Density-matrix bounds for H₂GeNH as the Ge–N bond stretches, (8e, 8o)

The model geometry is planar Cs, with these bond lengths in Å: Ge–N 1.70; N–H1 1.02; Ge–H2 1.53; Ge–H3 1.55. Angles: H2–Ge–N 117°, H3–Ge–N 130°, H1–N–Ge 114°. Dihedral: H2–Ge–N–H1 180°. From there Ge–N is set to r = 1.4, 1.7, 2, 2.5, 2.9, 3.4 and 4.2 Å, the pieces moving rigidly. At each point H is the Coulomb Hamiltonian of 8 electrons in the 8 natural orbitals of a ¹A′ CASSCF/cc-pVDZ solution, with 17 inner orbitals (13 a′, 4 a″) kept full. This finite model is defined by its integrals in double precision, and its lower bounds say nothing about the continuum.

Orbitals at 1.7 Å (Cs labels; main atomic weights):
1 (a′): σ(Ge–H2); H2 1s 34%, Ge 4p 22%, Ge 4s 16%
2 (a′): σ(N–H1); N 2p 45%, H1 1s 29%
3 (a′): σ(Ge–N); N 2p 62%, Ge 4p 24%
4 (a″): π(Ge–N); N 2p 63%, Ge 4p 36%
5 (a″): π*(Ge–N); Ge 4p 59%, N 2p 36%
6 (a′): σ*(Ge–N); Ge 4s 36%, N 2p 22%, Ge 4p 11%
7 (a′): σ*(N–H1); H1 1s 40%, N 2p 25%
8 (a′): σ*(Ge–H2); Ge 4p 38%, H2 1s 30%

E(r) is H's lowest singlet eigenvalue, in millihartree (mEh) from −2131.451 hartree. The correlation energy will mean its depth below the restricted Hartree–Fock solution of H that is reached from Φ, the closed-shell determinant of these orbitals with most weight in that state. How do the lower bounds hold up along this path, and do MP2 or coupled cluster fall below them?

Energy bounds are rounded outwards (lower ones down, upper ones up), and MP2, CCSD and CCSD(T) energies towards E. The bounds' gaps, and the percentages that follow, come from the printed numbers.

⟨H⟩ is linear in the one- and two-electron density matrices (the moments), so its minimum under conditions that every state obeys is a lower bound, here certified in interval arithmetic. The minimizing moments are called the optimum. With annihilators a, occupations n = a†a and their total N, ⟨B†B⟩ ≥ 0 for any linear combination B of monomials aa (D), a†a† (Q) or a†a (G). For aaa (T1) or a†aa (T2), the three-electron terms cancel in ⟨B†B + BB†⟩ ≥ 0. The moments are spin-invariant, and obey the sum rules ⟨X(N − 8)⟩ = ⟨XS_z⟩ = 0 for X = 1 or a†a.

Full CI gives the trial state Ψ (¹A′), which is numerically exact, so the gaps below are the lower bounds' own slack.
r | natural occupations | weight of Φ | correlation energy | E ≤
1.4 Å | 1.98 1.98 1.97 1.96 0.04 0.03 0.02 0.02 | 0.95 | 99.4 | 10.259
1.7 Å | 1.98 1.97 1.96 1.92 0.08 0.04 0.02 0.02 | 0.92 | 117 | −117.236
2 Å | 1.98 1.97 1.93 1.83 0.17 0.07 0.03 0.02 | 0.86 | 143 | −90.339
2.5 Å | 1.97 1.97 1.78 1.54 0.46 0.23 0.03 0.02 | 0.67 | 162 | −15.170
2.9 Å | 1.98 1.97 1.51 1.26 0.74 0.49 0.03 0.02 | 0.45 | 149 | 13.518
3.4 Å | 1.98 1.97 1.25 1.09 0.91 0.75 0.03 0.02 | 0.29 | 145 | 23.510
4.2 Å | 1.98 1.97 1.08 1.02 0.98 0.92 0.03 0.02 | 0.21 | 144 | 26.555

Lower bounds, with each gap as a share of the correlation energy:
r | DQ | DQG | DQG+T1 | DQG+T1+T2
1.4 Å | −446 (459%) | 4.70 (5.6%) | 8.298 (2.0%) | 9.954 (0.31%)
1.7 Å | −843 (620%) | −125.33 (6.9%) | −120.29 (2.6%) | −117.759 (0.45%)
2 Å | −1307 (851%) | −102.06 (8.2%) | −94.89 (3.2%) | −91.334 (0.70%)
2.5 Å | −1759 (1076%) | −29.17 (8.6%) | −20.40 (3.2%) | −16.952 (1.1%)
2.9 Å | −1982 (1339%) | 2.42 (7.4%) | 10.31 (2.2%) | 12.559 (0.64%)
3.4 Å | −2198 (1532%) | 16.28 (5.0%) | 22.122 (0.96%) | 23.292 (0.15%)
4.2 Å | −2461 (1727%) | 22.34 (2.9%) | 25.995 (0.39%) | 26.532 (0.016%)
mean seconds | 0.3 | 0.5 | 1.2 | 7.9

Next is the DQG optimum, uncertified. An eigenvalue is the least value of a condition's mean square over B with coefficients of norm 1 (– if above −10⁻⁵).
r | DQG gap | largest difference from Ψ's occupations | T1 eigenvalue | T2 eigenvalue | gap closed by T1
1.4 Å | 5.559 | 0.0048 | −0.0045 | −0.0076 | 65%
1.7 Å | 8.094 | 0.011 | −0.0074 | −0.0094 | 62%
2 Å | 11.721 | 0.017 | −0.0096 | −0.016 | 61%
2.5 Å | 14.00 | 0.057 | −0.027 | −0.043 | 63%
2.9 Å | 11.098 | 0.035 | −0.031 | −0.053 | 71%
3.4 Å | 7.23 | 0.062 | −0.037 | −0.062 | 81%
4.2 Å | 4.215 | 0.049 | −0.037 | −0.060 | 87%

At 1.7 Å, Ψ has the leading weights |22220000⟩ 0.920, |22202000⟩ 0.028, |22111100⟩ 0.014 (digits are occupations of that point's natural orbitals, in order). The DQG optimum violates T1, for example on orbitals 1 [σ(Ge–H2)], 4 [π(Ge–N)] and 5 [π*(Ge–N)]. Take B₁ = a₅↑a₁↓a₁↑ and B₂ = a₅↑a₄↓a₄↑ (braces are anticommutators).
rounded mean of | Ψ | DQG
{B₁†, B₁} = n₁↑n₁↓n₅↑ + (1−n₁↑)(1−n₁↓)(1−n₅↑) = 1 − n₁↑ − n₁↓ − n₅↑ + n₁↑n₁↓ + n₁↑n₅↑ + n₁↓n₅↑ | 0.0438 | 0.0401
{B₂†, B₂} = n₄↑n₄↓n₅↑ + (1−n₄↑)(1−n₄↓)(1−n₅↑) | 0.0009 | −0.0001
{B₁†, B₂} = [n₅↑ + (1−n₅↑)]a†₁↑a†₁↓a₄↓a₄↑ = a†₁↑a†₁↓a₄↓a₄↑ | 0.0023 | 0.0081
The last column's −0.0001 for B₂ is already impossible, and the cross term makes it worse. For B = B₁ − 4B₂, ⟨B†B + BB†⟩ = 0.0401 − 16×0.0001 − 8×0.0081 = −0.0263, against 0.0398 in Ψ. Alone, this 2×2 block gives E ≥ −125.30, closing 0.4% of the gap.

That optimum also violates T2, for example on orbitals 3 [σ(Ge–N)], 5 [π*(Ge–N)] and 6 [σ*(Ge–N)]. Take B₁ = a†₆↓a₅↑a₃↑ and B₂ = a†₅↓a₆↑a₃↑.
rounded mean of | Ψ | DQG
{B₁†, B₁} = n₃↑n₅↑(1−n₆↓) + (1−n₃↑)(1−n₅↑)n₆↓ = n₆↓ + n₃↑n₅↑ − n₃↑n₆↓ − n₅↑n₆↓ | 0.0379 | 0.0396
{B₂†, B₂} = n₃↑(1−n₅↓)n₆↑ + (1−n₃↑)n₅↓(1−n₆↑) | 0.0045 | 0.0004
{B₁†, B₂} = −[n₃↑ + (1−n₃↑)]a†₅↑a†₅↓a₆↓a₆↑ = −a†₅↑a†₅↓a₆↓a₆↑ | −0.0048 | −0.0062
In the last column the cross term's size exceeds the Cauchy–Schwarz limit √(0.0396×0.0004) = 0.0040. For B = B₁ + 5B₂, ⟨B†B + BB†⟩ = 0.0396 + 25×0.0004 − 10×0.0062 = −0.0124, against 0.1024 in Ψ. Alone, this 2×2 block gains next to nothing.

At 2.5 Å, where the DQG gap is largest in mEh, Ψ has the leading weights |22220000⟩ 0.670, |22202000⟩ 0.157, |22111100⟩ 0.067. The DQG optimum violates T1, for example on orbitals 3 [σ(Ge–N)], 4 [π(Ge–N)], 5 [π*(Ge–N)] and 6 [σ*(Ge–N)]. Take B₁ = a₆↓a₄↑a₃↑ and B₂ = a₅↑a₄↓a₄↑.
rounded mean of | Ψ | DQG
{B₁†, B₁} = n₃↑n₄↑n₆↓ + (1−n₃↑)(1−n₄↑)(1−n₆↓) = 1 − n₃↑ − n₄↑ − n₆↓ + n₃↑n₄↑ + n₃↑n₆↓ + n₄↑n₆↓ | 0.004 | 0.004
{B₂†, B₂} = n₄↑n₄↓n₅↑ + (1−n₄↑)(1−n₄↓)(1−n₅↑) | 0.002 | −0.002
{B₁†, B₂} = −[n₄↑ + (1−n₄↑)]a†₃↑a†₆↓a₅↑a₄↓ = −a†₃↑a†₆↓a₅↑a₄↓ | 0.000 | 0.010
The last column's −0.002 for B₂ is already impossible, and the cross term makes it worse. For B = B₁ − B₂, ⟨B†B + BB†⟩ = 0.004 − 0.002 − 2×0.010 = −0.018, against 0.006 in Ψ. Alone, this 2×2 block gives E ≥ −28.83, closing 2.4% of the gap.

That optimum also violates T2, for example on orbitals 3 [σ(Ge–N)], 4 [π(Ge–N)], 5 [π*(Ge–N)] and 6 [σ*(Ge–N)]. Take B₁ = a†₄↓a₄↑a₃↑ and B₂ = a†₆↓a₅↑a₄↑.
rounded mean of | Ψ | DQG
{B₁†, B₁} = n₃↑n₄↑(1−n₄↓) + (1−n₃↑)(1−n₄↑)n₄↓ = n₄↓ + n₃↑n₄↑ − n₃↑n₄↓ − n₄↑n₄↓ | 0.003 | 0.002
{B₂†, B₂} = n₄↑n₅↑(1−n₆↓) + (1−n₄↑)(1−n₅↑)n₆↓ | 0.003 | 0.000
{B₁†, B₂} = −[n₄↑ + (1−n₄↑)]a†₃↑a†₆↓a₅↑a₄↓ = −a†₃↑a†₆↓a₅↑a₄↓ | 0.000 | 0.010
In the last column B₂ has a mean square of about zero, which by Cauchy–Schwarz leaves no room for such a cross term. For B = B₁ − B₂, ⟨B†B + BB†⟩ = 0.002 + 0.000 − 2×0.010 = −0.018, against 0.006 in Ψ. Alone, this 2×2 block gives E ≥ −28.91, closing 1.9% of the gap.

At 4.2 Å, Ψ has the leading weights |22111100⟩ 0.240, |22220000⟩ 0.209, |22202000⟩ 0.197. The DQG optimum violates T1, for example on orbitals 3 [σ(Ge–N)], 4 [π(Ge–N)], 5 [π*(Ge–N)] and 6 [σ*(Ge–N)]. Take B₁ = a₅↓a₅↑a₃↑ and B₂ = a₆↓a₅↑a₄↑.
rounded mean of | Ψ | DQG
{B₁†, B₁} = n₃↑n₅↑n₅↓ + (1−n₃↑)(1−n₅↑)(1−n₅↓) = 1 − n₃↑ − n₅↑ − n₅↓ + n₃↑n₅↑ + n₃↑n₅↓ + n₅↑n₅↓ | 0.373 | 0.465
{B₂†, B₂} = n₄↑n₅↑n₆↓ + (1−n₄↑)(1−n₅↑)(1−n₆↓) | 0.165 | 0.059
{B₁†, B₂} = [n₅↑ + (1−n₅↑)]a†₃↑a†₅↓a₆↓a₄↑ = a†₃↑a†₅↓a₆↓a₄↑ | −0.247 | −0.200
In the last column the cross term's size exceeds the Cauchy–Schwarz limit √(0.465×0.059) = 0.166. For B = B₁ + 2B₂, ⟨B†B + BB†⟩ = 0.465 + 4×0.059 − 4×0.200 = −0.099, against 0.045 in Ψ. Alone, this 2×2 block, the better of two tried, gives E ≥ 22.37, closing 0.7% of the gap.

MP2, CCSD (iterated from the CISD amplitudes) and CCSD(T) are floating-point values for the same H, on the restricted Hartree–Fock solution that Φ relaxes to. A value below a lower bound is marked with the first rung that shows it. A – means that the method was not run, the reference being too poor, or did not converge. Unmarked values lie above E.
r | HOMO–LUMO gap (hartree) | MP2 | CCSD | CCSD(T)
1.4 Å | 0.82 | 22.5 | 10.84 | 10.72
1.7 Å | 0.58 | −103.0 | −116.09 | −116.32
2 Å | 0.42 | −71.3 | −87.5 | −88.48
2.5 Å | 0.35 | 96.4 | −2.2 | −35.9 < DQG
2.9 Å | 0.33 | 130.7 | 22.2 | 2.1 < DQG
3.4 Å | 0.32 | 139.6 | – | –
4.2 Å | 0.32 | 142.8 | – | –
CCSD(T) is below this H's exact energy at 2.5 Å and 2.9 Å, at 2.5 Å by at least −16.952 − (−35.9) = 18.948 mEh (12% of the correlation energy).

One point's lower bound and another's upper bound enclose E(4.2 Å) − E(1.7 Å), which the trial energies put at 143.791.
conditions | at least | at most | width over that
DQG | 22.34 − (−117.236) = 139.576 | 26.555 − (−125.33) = 151.885 | 8.6%
DQG+T1 | 25.995 − (−117.236) = 143.231 | 26.555 − (−120.29) = 146.845 | 2.5%
DQG+T1+T2 | 26.532 − (−117.236) = 143.768 | 26.555 − (−117.759) = 144.314 | 0.38%
DQG proves that 1.7 Å is the lowest of these points in this orbital space, whereas DQ cannot rule out 1.4 Å, 2 Å, 2.5 Å, 2.9 Å, 3.4 Å or 4.2 Å.